A static Holstein distortion of the spinless t–V model on the ladder with unequal legs at n = 1/2

Spinless fermions move on an infinite one-dimensional lattice with sites A, B, C and D in each cell. Each cell's bonds, with the far end's cell offset in brackets, are of three types:
  α (one leg): A–C, C–A(1), with t = 1, V = 1.5
  β (the other leg): B–D, D–B(1), with t = 0.8, V = 1.2
  γ (rungs): A–B, C–D, with t = 0.5, V = 0.75
Each site has three bonds.

  H = Σ_bonds [−t T_ij + V q_i q_j],

with T_ij = c†_i c_j + h.c. and q_i = n_i − ½. There are n = 1/2 fermions per site, or 2 per cell, and e is the ground-state energy per site. A static distortion adds u n_i to H on B, and subtracts it on D, at an elastic cost Ku² per site, with |u| ≤ 4. For which K does the minimum of Φ = e(u) + Ku² provably lie at u ≠ 0, and where?

Bounds on e, Φ and |u| are rounded outwards (lower ones down, upper ones up), and the limits on K down. Gaps come from the printed numbers.

Lower bounds come from Anderson's argument. In a symmetry-averaged state equivalent terms have equal means, so one cell of H − μ Σ q_i has the same mean as any cluster operator h with the same total coefficient for each type of term. That mean is at least the lowest level of h over all particle numbers. The equivalent sites are A ~ C and B ~ D. At u ≠ 0 only the symmetries that keep the distortion count, so some types split. The coefficients are optimized on the sites A0 B0 C0 D0 A1 B1, and then on A0 B0 C0 D0 A1 B1 C1 D1 A2 B2 C2 D2 A3, in 4 s a point. Sites are named by position, so B1 is site B of cell 1. Upper bounds are from matrix-product states of bond dimension up to 56. The gap between the two is given relative to the energy 0.7653 that the undistorted trial state gains over uncorrelated sites, filled at random. At u = 0 these have energy 0.

At u = 0, with sites numbered from 1 as listed, the coefficients on six sites round to
  h = −2(T_13 + T_35)/2 − 1.6(T_24 + T_46)/2 − 0.1(T_12 + T_56)/2 − 0.9 T_34 + 3(q_1 q_3 + q_3 q_5)/2 + 2.4(q_2 q_4 + q_4 q_6)/2 − 0.69(q_1 q_2 + q_5 q_6)/2 + 2.19 q_3 q_4.
With 0, 1, 2, … fermions the lowest levels are about 1.72, −2.15, −3.504, −3.506, −3.504, −2.15, 1.72. The proved minimum gives e ≥ −3.5056/4 = −0.8764.

At u = 2, the coefficients on six sites, at μ = −0.88, round to
  h = −2(T_13 + T_35)/2 − 1.6(T_24 + T_46)/2 − 0.5(T_12 + T_56)/2 − 0.5 T_34 + 3(q_1 q_3 + q_3 q_5)/2 + 2.4(q_2 q_4 + q_4 q_6)/2 + 0.75(q_1 q_2 + q_5 q_6)/2 + 0.75 q_3 q_4 + 2.88(q_2 + q_6)/2 − 1.12 q_4 + 0.88(q_1 + q_5)/2 + 0.88 q_3.
The levels are about −0.04, −3.26, −4.912, −4.912, −2.83, −0.28, 3.48. The proved minimum gives e ≥ −4.9120/4 = −1.2280.

The table's other lower bounds, including all those on 13 sites, come from separate certificates that are not shown. Unless stated otherwise, what follows uses the better lower bound in each row.
u | lower bound, 6 sites | lower bound, 13 sites | upper bound | gap
0 | −0.8764 | −0.7888 | −0.7653 | 3.1%
0.25 | −0.9236 | −0.8099 | – | –
0.5 | −0.9494 | −0.8509 | −0.8460 | 0.64%
1 | −1.0273 | −0.9497 | −0.9465 | 0.42%
1.5 | −1.1230 | −1.0581 | −1.0555 | 0.34%
2 | −1.2280 | −1.1715 | −1.1690 | 0.33%
2.5 | −1.3387 | −1.2878 | −1.2855 | 0.30%
3 | −1.4529 | −1.4061 | −1.4038 | 0.30%
4 | −1.6879 | −1.6463 | – | –

The lattice distorts if some trial state has Φ below the lower bound at u = 0:
  u = 0.5: (−0.7888 + 0.8460)/0.5² proves it for K < 0.228
  u = 1: (−0.7888 + 0.9465)/1² proves it for K < 0.157
  u = 1.5: (−0.7888 + 1.0555)/1.5² proves it for K < 0.118
  u = 2: (−0.7888 + 1.1690)/2² proves it for K < 0.095
  u = 2.5: (−0.7888 + 1.2855)/2.5² proves it for K < 0.079
  u = 3: (−0.7888 + 1.4038)/3² proves it for K < 0.068
So u ≠ 0 for every K < 0.228. The bound from six sites would reach K < 0.079. If the trial energy at u = 0 were exact, the limit would be 0.322.

A symmetry reverses u, and e is concave in u since H is linear in it. So between grid points e lies above the chords of the lower bounds. At K = 0.18 the best trial state has Φ ≤ −0.8460 + 0.18 × 0.5² ≤ −0.8010.
range of u | slope of the chord | Φ is at least | verdict
0 to 0.25 | −0.0844 | −0.7987 | excluded
0.25 to 0.5 | −0.164 | −0.8063 | possible
0.5 to 1 | −0.1976 | −0.8064 | possible
1 to 1.5 | −0.2168 | −0.7697 | excluded
1.5 to 2 | −0.2268 | −0.6531 | excluded
2 to 2.5 | −0.2326 | −0.4515 | excluded
2.5 to 3 | −0.2366 | −0.1628 | excluded
3 to 4 | −0.2402 | 0.2139 | excluded
Solving for the crossings, and rounding outwards, leaves 0.28 ≤ |u| ≤ 0.73.

At K = 0.13, u = 1 gives Φ ≤ −0.8165, which leaves 0.45 ≤ |u| ≤ 1.07. At K = 0.4, u = 0 gives Φ ≤ −0.7653, which leaves |u| ≤ 0.44. At K = 1, u = 0 gives Φ ≤ −0.7653, which leaves |u| ≤ 0.21.